Testing nine moments of two boson modes

The a are boson annihilation operators. Does any state have these means?
  (a) ⟨a₁³⟩ = −0.8, ⟨a₁a₂⟩ = −0.2, ⟨a₁†a₁⟩ = 0.35, ⟨a₂†a₂⟩ = 0.1, ⟨a₂†a₁²⟩ = 0.3, ⟨a₂†²a₁⟩ = 0.2, ⟨a₁†²a₁²⟩ = 0.1, ⟨a₁†a₁²a₂⟩ = −0.3, ⟨a₁†a₂†a₁a₂⟩ = 0.25
  (b) ⟨a₁³⟩ = −0.2, ⟨a₁a₂⟩ = 0.7, ⟨a₁†a₁⟩ = 1.3, ⟨a₂†a₂⟩ = 0.3, ⟨a₂†a₁²⟩ = 0.6, ⟨a₂†²a₁⟩ = 0, ⟨a₁†²a₁²⟩ = 1.3, ⟨a₁†a₁²a₂⟩ = −0.2, ⟨a₁†a₂†a₁a₂⟩ = 0.2
  (c) ⟨a₁³⟩ = 0, ⟨a₁a₂⟩ = 0.1, ⟨a₁†a₁⟩ = 0.45, ⟨a₂†a₂⟩ = 0.5, ⟨a₂†a₁²⟩ = −0.3, ⟨a₂†²a₁⟩ = 0, ⟨a₁†²a₁²⟩ = 0.2, ⟨a₁†a₁²a₂⟩ = 0, ⟨a₁†a₂†a₁a₂⟩ = 0.05
  (d) ⟨a₁³⟩ = −0.2, ⟨a₁a₂⟩ = −0.25, ⟨a₁†a₁⟩ = 0.35, ⟨a₂†a₂⟩ = 1.05, ⟨a₂†a₁²⟩ = 0.6, ⟨a₂†²a₁⟩ = 0.8, ⟨a₁†²a₁²⟩ = 0.2, ⟨a₁†a₁²a₂⟩ = −0.7, ⟨a₁†a₂†a₁a₂⟩ = 0.45

(a) For A = x₁·a₁ + x₂·a₂† + x₃·a₁†² + x₄·a₁†a₂ with real x, every state has ⟨A†A⟩ = xᵀMx ≥ 0. Here Mᵢⱼ is the real part of ⟨Oᵢ†Oⱼ⟩, for the operators O in A. The given means are real, so the adjoint of each operator has the same mean:
  M₁₁ = ⟨a₁†a₁⟩; M₁₂ = ⟨a₁a₂⟩; M₁₃ = ⟨a₁³⟩; M₁₄ = ⟨a₂†a₁²⟩
  M₂₂ = 1 + ⟨a₂†a₂⟩; M₂₃ = ⟨a₂†a₁²⟩; M₂₄ = ⟨a₂†²a₁⟩
  M₃₃ = 2 + 4⟨a₁†a₁⟩ + ⟨a₁†²a₁²⟩; M₃₄ = 2⟨a₁a₂⟩ + ⟨a₁†a₁²a₂⟩
  M₄₄ = ⟨a₂†a₂⟩ + ⟨a₁†a₂†a₁a₂⟩
With the given numbers, M = [[0.35, −0.2, −0.8, 0.3], [−0.2, 1.1, 0.3, 0.2], [−0.8, 0.3, 3.5, −0.7], [0.3, 0.2, −0.7, 0.35]]. No principal 2 × 2 minor is negative. Completing squares,
  20xᵀMx = (1/7)(7x₁ − 4x₂ − 16x₃ + 6x₄)² + (1/91)(52x₂ − 2x₃ + 13x₄)² + (2/2821)(−13x₂ + 217x₃)² − (2196/217)x₂².

The squared forms are independent, so a negative coefficient makes xᵀMx negative for some x, and no state has these means. For example, A = 2a₁ + a₂† − 2a₁†a₂ demands 1 + 4⟨a₁a₂⟩ + 4⟨a₁†a₁⟩ + 5⟨a₂†a₂⟩ − 4⟨a₂†²a₁⟩ − 8⟨a₂†a₁²⟩ + 4⟨a₁†a₂†a₁a₂⟩ ≥ 0, but 1 + 4·(−0.2) + 4·0.35 + 5·0.1 − 4·0.2 − 8·0.3 + 4·0.25 = −0.1.

(b) With the given numbers, M = [[1.3, 0.7, −0.2, 0.6], [0.7, 1.3, 0.6, 0], [−0.2, 0.6, 8.5, 1.2], [0.6, 0, 1.2, 0.5]]. Completing squares,
  10xᵀMx = (1/5)(6x₁ + 12x₃ + 5x₄)² + (1/13)(7x₁ + 13x₂ + 6x₃)² + (44/195)(3x₁ − 29x₃)² − (409/3)x₃².

No state has these means: A = 2a₁ − a₂† − 4a₁†a₂ + a₁†² demands 3 − 20⟨a₁a₂⟩ + 8⟨a₁†a₁⟩ + 17⟨a₂†a₂⟩ + 8⟨a₂†²a₁⟩ − 18⟨a₂†a₁²⟩ + 4⟨a₁³⟩ + 16⟨a₁†a₂†a₁a₂⟩ − 8⟨a₁†a₁²a₂⟩ + ⟨a₁†²a₁²⟩ ≥ 0, but 3 − 20·0.7 + 8·1.3 + 17·0.3 − 18·0.6 + 4·(−0.2) + 16·0.2 − 8·(−0.2) + 1.3 = −1.

(c) With the given numbers, M = [[0.45, 0.1, 0, −0.3], [0.1, 1.5, −0.3, 0], [0, −0.3, 4, 0.2], [−0.3, 0, 0.2, 0.55]]. Completing squares,
  20xᵀMx = (1/9)(9x₁ + 2x₂ − 6x₄)² + (1/63)(4x₂ + 12x₃ + 21x₄)² + (142/819)(13x₂ − 3x₃)² + (990/13)x₃².

No square has a negative coefficient, which proves nothing by itself. But the means are those of (2 + 2a₁† + 3a₂† + a₁†a₂† − a₁†²)|0⟩, of squared norm 20.

(d) With the given numbers, M = [[0.35, −0.25, −0.2, 0.6], [−0.25, 2.05, 0.6, 0.8], [−0.2, 0.6, 3.6, −1.2], [0.6, 0.8, −1.2, 1.5]]. Completing squares,
  20xᵀMx = (1/7)(7x₁ − 5x₂ − 4x₃ + 12x₄)² + (2/231)(86x₂ − 60x₃ + 33x₄)² + (8/583)(74x₂ + 53x₃)² − (16178/159)x₂².

No state has these means: A = 2a₁ + a₂† − a₁†a₂ demands 1 + 4⟨a₁a₂⟩ + 4⟨a₁†a₁⟩ + 2⟨a₂†a₂⟩ − 2⟨a₂†²a₁⟩ − 4⟨a₂†a₁²⟩ + ⟨a₁†a₂†a₁a₂⟩ ≥ 0, but 1 + 4·(−0.25) + 4·0.35 + 2·1.05 − 2·0.8 − 4·0.6 + 0.45 = −0.05.